Nine bosons on Haldane's sphere at 2l = 5 with V₀ repulsion

N = 9 bosons share the 6 orbitals of one Landau level on a sphere, a finite shell with l = 5/2. That is one flux quantum above the value 2l = (2/3) N − 2 of the Read–Rezayi ν = 3/2 state. With n_m the number of pairs of angular momentum 2l − m (m even), and Haldane's pseudopotentials V_m as coefficients,
H = n₀.
Bound the ground-state energy E.

After allowing for any numerical error, bounds are rounded outwards (lower ones down, upper ones up), and the certificate's constant down. Gaps come from the printed numbers.

The 3 numbers n_m ≥ 0 sum to 36. Spread evenly over the pair states they give 18.86, the mean energy of all 2,002 states. The occupations 300060 of the L_z orbitals give E ≤ 12.20. An unrestricted condensate (40 ms) gives E ≤ 13.58. The best vector in 102 occupation states (10 ms) gives E ≤ 9.97. Gaps to the best upper bound are given as shares of the 8.89 gained below that mean.

Minimizing ⟨H⟩ over mean n_m, under conditions that every state obeys, bounds E from below. The rank-k density multipole has the square G_k = 9 + 2 Σ R_k(m) n_m ≥ 0, where the 6j symbol in R_k(m) = 6(−1)^m{5/2 5/2 5−m; 5/2 5/2 k} makes it a polynomial in x = (5 − m)(6 − m)/17.5 − 1: R₁ = x, R₂ = (105 x² + 6 x − 35)/64.
With G₁ alone, the minimum 6.62 has n₀ = 6.625 and n₂ = 29.375, where R₁ ≈ 0.714, −0.314 and G₁ = 0. Dually, with rounded multipliers, every V_m ≥ 0.3055 + 0.9722 R₁, and Σ R_k n_m ≥ −4.5, so E ≥ 36·0.3055 − 4.5·0.9722 ≥ 6.62.
With G₁ and G₂ alone, the minimum 8.58 has n₀ = 481/56, n₂ = 23.875 and n₄ = 99/28, where R₂ ≈ 0.357, −0.414, 0.657 and G₁ = G₂ = 0. Dually, again with rounded multipliers, every V_m ≥ 0.3716 + 0.6944 R₁ + 0.3704 R₂, so E ≥ 36·0.3716 − 4.5·1.0648 ≥ 8.58.
Each row gives the bound, and the multipole that its minimum violates most, both from unrounded n_m.
conditions | E ≥ | gap | worst multipole | time
G_k, k ≤ 1 | 6.62 | 38% | G₂ = −11 | <1 ms
G_k, k ≤ 2 | 8.58 | 16% | all ≥ 0 | <1 ms

A rounded certificate for the full linear program subtracts
0.347 G₁ + 0.185 G₂
from H, leaving the constant −4.7880 and pair energies ≥ 0.3714. So E ≥ 36·0.3714 − 4.7880 ≥ 8.58. The best trial state's excess of 1.39 over that sits, by unrounded values, in G₂ (74%) and G₁ (25%), with the other 1% in smaller terms.

In all, 8.58 ≤ E ≤ 9.97.

The mean n_m at each optimum, and the structure factor from all the unrounded n_m (uncertified):
m | x | spread evenly | linear program | best trial
0 | 0.71 | 18.86 | 8.59 | 9.97
2 | −0.31 | 12.00 | 23.88 | 20.89
4 | −0.89 | 5.14 | 3.54 | 5.14
G_k/9 for k = 1, …, 5, linear program: 0, 0, 2.98, 3.33, 2.20.
Best trial: 0.11, 0.62, 2.65, 2.99, 2.37.

With the same H and other fluxes:
2l | E ≥ | E ≤
3 | 16.42 | 16.81
4 | 11.57 | 11.58
5 | 8.58 | 9.97
6 | 6.31 | 7.61
The cusp E(4) + E(6) − 2E(5) lies between −2.06 and 2.03, which leaves its sign open.